A moment hierarchy for spins 1/2 on a tube of 6 stacked triangles

All 18 sites have spin s = 1/2. H = Σ J Sᵢ·Sⱼ over 33 bonds:
J = 1 on 1–2, 1–3, 1–4, 2–3, 2–5, 3–6, 4–5, 4–6, 4–7, 5–6, 5–8, 6–9, 7–8, 7–9, 7–10, 8–9, 8–11, 9–12, 10–11, 10–12, 10–13, 11–12, 11–14, 12–15, 13–14, 13–15, 13–16, 14–15, 14–17, 15–18, 16–17, 16–18, 17–18
It has 262,144 states and 12 site symmetries. Enclose its ground-state energy E₀.

Bounds are rounded outwards (lower ones down, upper ones up). Gaps and percentages come from the printed bounds.

Luttinger–Tisza. As a matrix, J + diag(μ) ⪰ 0 for μ = 2 on {1,2,3,16,17,18} and 3 on {4…15}. Then H + ½Σ μSᵢ² is a sum of squares, and E₀ ≥ −½Σ μ s(s+1) = −½(6×2×0.75 + 12×3×0.75) ≥ −18.0000. With s² instead, unentangled states have ⟨H⟩ ≥ −6.0000.

Or split H into solvable pieces and their symmetry images, and add up the minima. S(A) sums the spins on the sites A:
  0.5 S₇·S(8,9,10) ≥ −0.5×(1/2)×(3/2 + 1) = −0.625 [6 images]
  0.5 S(1,2,3)² ≥ 0.5×(1/2)×(3/2) = 0.375; likewise S(16,17,18)²
  S₄·S(1,7) ≥ −(1/2)×(1 + 1) = −1; likewise S₅·S(2,8), S₆·S(3,9), S₁₃·S(10,16), S₁₄·S(11,17) and S₁₅·S(12,18)
  0.5 S(4,5,6)² ≥ 0.5×(1/2)×(3/2) = 0.375; likewise S(13,14,15)²
Pairs in several pieces get their full J: 2×0.5 = 1 on 7–8, 7–10 (and pairs equivalent by symmetry). Subtract the squares' s(s+1) terms, 6×0.75 = 4.5. So E₀ ≥ −6×0.625 + 2×0.375 − 6×1 + 2×0.375 − 4.5 = −12.75. Luttinger–Tisza's optimum would make S₄·S(1,7) ≈ −1.50, below its minimum.

Singlets on 1–4, 2–5, 3–6, 7–10, 8–11, 9–12, 13–16, 14–17, 15–18 give E₀ ≤ −9×0.75 = −6.75.

Matrix-product states of spin 0 keeping 10, 30 and 100 multiplets (0.8 s) certify E₀ ≤ −9.8449, −9.8543 and −9.8543. From below, minimize ⟨H⟩ over moments that obey ⟨O†O⟩ ≥ 0 for O in a growing span of operators, and two commutator conditions that any ground state meets. Quadratics are Sᵢ·Sⱼ, Sᵢ×Sⱼ and the symmetric traceless tensors SᵢᵃSⱼᵇ. Gaps are relative to the best trial energy, −9.8543:
  the identity and the 18 spins, which is Luttinger–Tisza with the best μ (21 moments, <0.1 s): E₀ ≥ −18.0000, gap 83%
  + quadratics on the 33 bonds (165 moments, <0.1 s): E₀ ≥ −10.5194, gap 6.7%
  + quadratics on 75 pairs within distance 2 (516 moments, 0.3 s): E₀ ≥ −10.2845, gap 4.4%
  + quadratics on all 153 pairs (867 moments, 1 s): E₀ ≥ −10.1216, gap 2.7%
  + ⟨[H, Sᵢ·Sⱼ×Sₖ]⟩ = 0 (867 moments, 1 s): E₀ ≥ −10.0915, gap 2.4%
  + ⟨[O†, [H, O]]⟩ ≥ 0 (867 moments, 8 s): E₀ ≥ −10.0516, gap 2.0%
  + Sᵢ(Sⱼ·Sₖ) and Sᵢ·Sⱼ×Sₖ on connected sites (3030 moments, 25 s): E₀ ≥ −9.8837, gap 0.30%
So −0.54910 ≤ E₀/18 ≤ −0.54746. Entanglement gains at least −6 + 9.8543 = 3.8543, and the enclosure's width, 0.0294, is 0.76% of that.

The quadratics gain 7.8784 in reaching −10.1216. That bound falls to −10.3041 (2% of the gain lost) without Sᵢ·Sⱼ, falls to −10.1991 (under 1% of the gain lost) without Sᵢ×Sⱼ and falls to −10.1365 (under 1% of the gain lost) without the tensors.

Uncertified mean ⟨Sᵢ·Sⱼ⟩ in the last relaxation (trial state in brackets), for 81 of the 153 pairs:
  distance 1: −0.212 (−0.211) on 6 pairs like 1–2, −0.537 (−0.542) on 6 pairs like 1–4, −0.188 (−0.188) on 6 pairs like 4–5, −0.272 (−0.263) on 6 pairs like 4–7, −0.194 (−0.191) on 6 pairs like 7–8, −0.487 (−0.496) on 3 pairs like 7–10
  distance 2: 0.127 (0.128) on 12 pairs like 1–5
  distance 3: −0.080 (−0.077) on 12 pairs like 1–8
  distance 4: 0.062 (0.062) on 12 pairs like 1–11
  distance 5: −0.036 (−0.037) on 12 pairs like 1–14
The pieces' gap of 29% arises as the trial state's unrounded correlations give 0.5 S₇·S(8,9,10) ≈ −0.44 against −0.625, 0.5 S(1,2,3)² ≈ 0.49 against 0.375, S₄·S(1,7) ≈ −0.80 against −1 and 0.5 S(4,5,6)² ≈ 0.56 against 0.375.

With ⟨H⟩ at most the trial energy, quadratics and commutators certify that in any ground state ⟨Sᵢ·Sⱼ⟩, averaged over the 6 pairs like 4–5, is in [−0.216, −0.148], out of [−0.75, 0.25]. Likewise S(S+1) ≤ 1.7, so the total spin is 0.